7 + 4 unequal charges on the sphere S² with the logarithmic repulsion −ln r

11 classical particles lie on the unit sphere in ℝ³: 7 of kind A with charge q = 1 and 4 of kind B with charge q = 2. A pair at chord distance r has the energy qq′ times −ln r. Enclose the lowest total energy E₀.

Bounds are rounded outwards (lower ones down, upper ones up). Unless stated otherwise, gaps come from the printed bounds.

With t = x·y = 1 − r²/2, two unit charges have f(t) = −½ ln(2 − 2t). The zonal polynomials of S² are P₁ = t, P₂ = (3t² − 1)/2, P₃ = (5t³ − 3t)/2, P₄ = (35t⁴ − 30t² + 3)/8, … By the addition theorem, Σ_ij z_i z_j P_k(t_ij) ≥ 0 for any weights z.

First take z = q. Then any h = Σ c_k P_k ≤ f with c₁, c₂, … ≥ 0 gives E₀ ≥ [225c₀ − 23h(1)]/2, as Σq = 15 and Σq² = 23. That is the Delsarte–Yudin problem for M = 225/23 ≈ 9.783 equal particles. If their low multipoles vanished, a particle's partners would have Σ t^j = M⟨t^j⟩ − 1, with the uniform average ⟨t^j⟩, that is −1, 2.2609, −1, 0.9565, −1, … The best h of degree m touches f at the nodes t of their Gauss or Radau rule, with weights w, and proves 11.5 Σ w f. The table uses the unrounded t and w.
m | t (w) | f(t) | lower bound
1 | −0.114 (8.78) | −0.4005 | −40.45
2 | −1 (2.09), 0.162 (6.7) | −0.6931, −0.2582 | −36.51
3 | −0.671 (3.87), 0.325 (4.91) | −0.6032, −0.1500 | −35.327
4 | −1 (0.48), −0.580 (3.67), 0.345 (4.64) | −0.6931, −0.5751, −0.1349 | −35.247

A single h touches f at the same t for all pairs, whatever their charges. Instead give pairs of the kinds a and b their own h_ab = c_ab + Σ G_k[a, b] P_k ≤ f. If the matrices G_k are positive semidefinite, each multipole term T_k = ½ Σ_ij q_i q_j G_k[a_i, a_j] P_k(t_ij) is nonnegative, and E is a constant plus Σ_pairs qq′(f − h_ab) + Σ T_k. A certificate of degree 4, checked in interval arithmetic, is
h_AA = −0.23332 + 0.645 P₁ + 0.2625 P₂ + 0.1101 P₃ + 0.0327 P₄
h_AB = −0.24632 + 0.6058 P₁ + 0.2144 P₂ + 0.0691 P₃ + 0.0129 P₄
h_BB = −0.26124 + 0.569 P₁ + 0.1752 P₂ + 0.0434 P₃ + 0.0051 P₄
The G_k pass an exact positivity test, with determinants 1.1×10⁻⁵, 2.3×10⁻⁵, 3.5×10⁻⁶, 3.6×10⁻⁷. The constant is qq′c_ab for each pair, less ½q² Σ_k G_k[a, a] for each particle:
E₀ ≥ 21 × (−0.23332) + 56 × (−0.24632) + 24 × (−0.26124) − 3.5 × 1.0503 − 8 × 0.7927 = −34.98105.

Semidefinite programs give the best certificates. The middle columns are the dual optimum's nearest shell with at least 0.05 partners, as t (partners), and are uncertified.
degree | A around A | A around B | B around B | lower bound | seconds
1 | −0.031 (6) | −0.11 (7) | −0.195 (3) | −40.39 | 0.08
2 | 0.285 (5.08) | 0.165 (4.8) | 0.029 (2.67) | −36.40 | 0.1
4 | 0.571 (2.54) | 0.335 (3.91) | 0.106 (1.95) | −34.9773 | 0.2
5 | 0.551 (2.72) | 0.361 (3.49) | 0.127 (2) | −34.9499 | 0.2
9 | 0.548 (2.86) | 0.363 (3.27) | 0.153 (2.01) | −34.9391 | 0.5
16 | 0.548 (2.9) | 0.363 (3.22) | 0.153 (2.05) | −34.9390 | 0.9

The best of 800 numerical descents (point group C1) has its nearest pairs in these ranges (up to four in a row).
pairs | t (partners) | energy of all such pairs
A around A | 0.64 to 0.54 (2), 0.13 (0.29), −0.06 (0.29), −0.25 to −0.26 (1.14) | −6.6524
A around B | 0.44 to 0.22 (3.75), 0.15 (0.25), −0.01 (0.25), −0.39 to −0.44 (1) | −17.6480
B around B | 0.2 (0.5), 0.13 to 0.09 (1), −0.65 to −0.67 (1), −0.79 (0.5) | −10.5880
So −34.9390 ≤ E₀ ≤ −34.8884. Relative to the correlation energy (the 15.38 saved over random positions), the gap is 2.3% with a single h of degree 4, and with matrices 36% at degree 1, 9.8% at 2, 0.58% at 4, 0.40% at 5, 0.33% at 9 and 0.33% at 16.

From unrounded values, the last gap comes from f − h on AB pairs (28%), T₅ (23%), f − h on AA pairs (16%), T₄ (13%) and other terms, each no larger (20% in all). In the degree-16 certificate, the top eigenvectors of G₁, G₂, …, times the charges, weight a B 1.86, 1.57, 1.13, 0.5, −0.43 times as much as an A, against the charge ratio 2.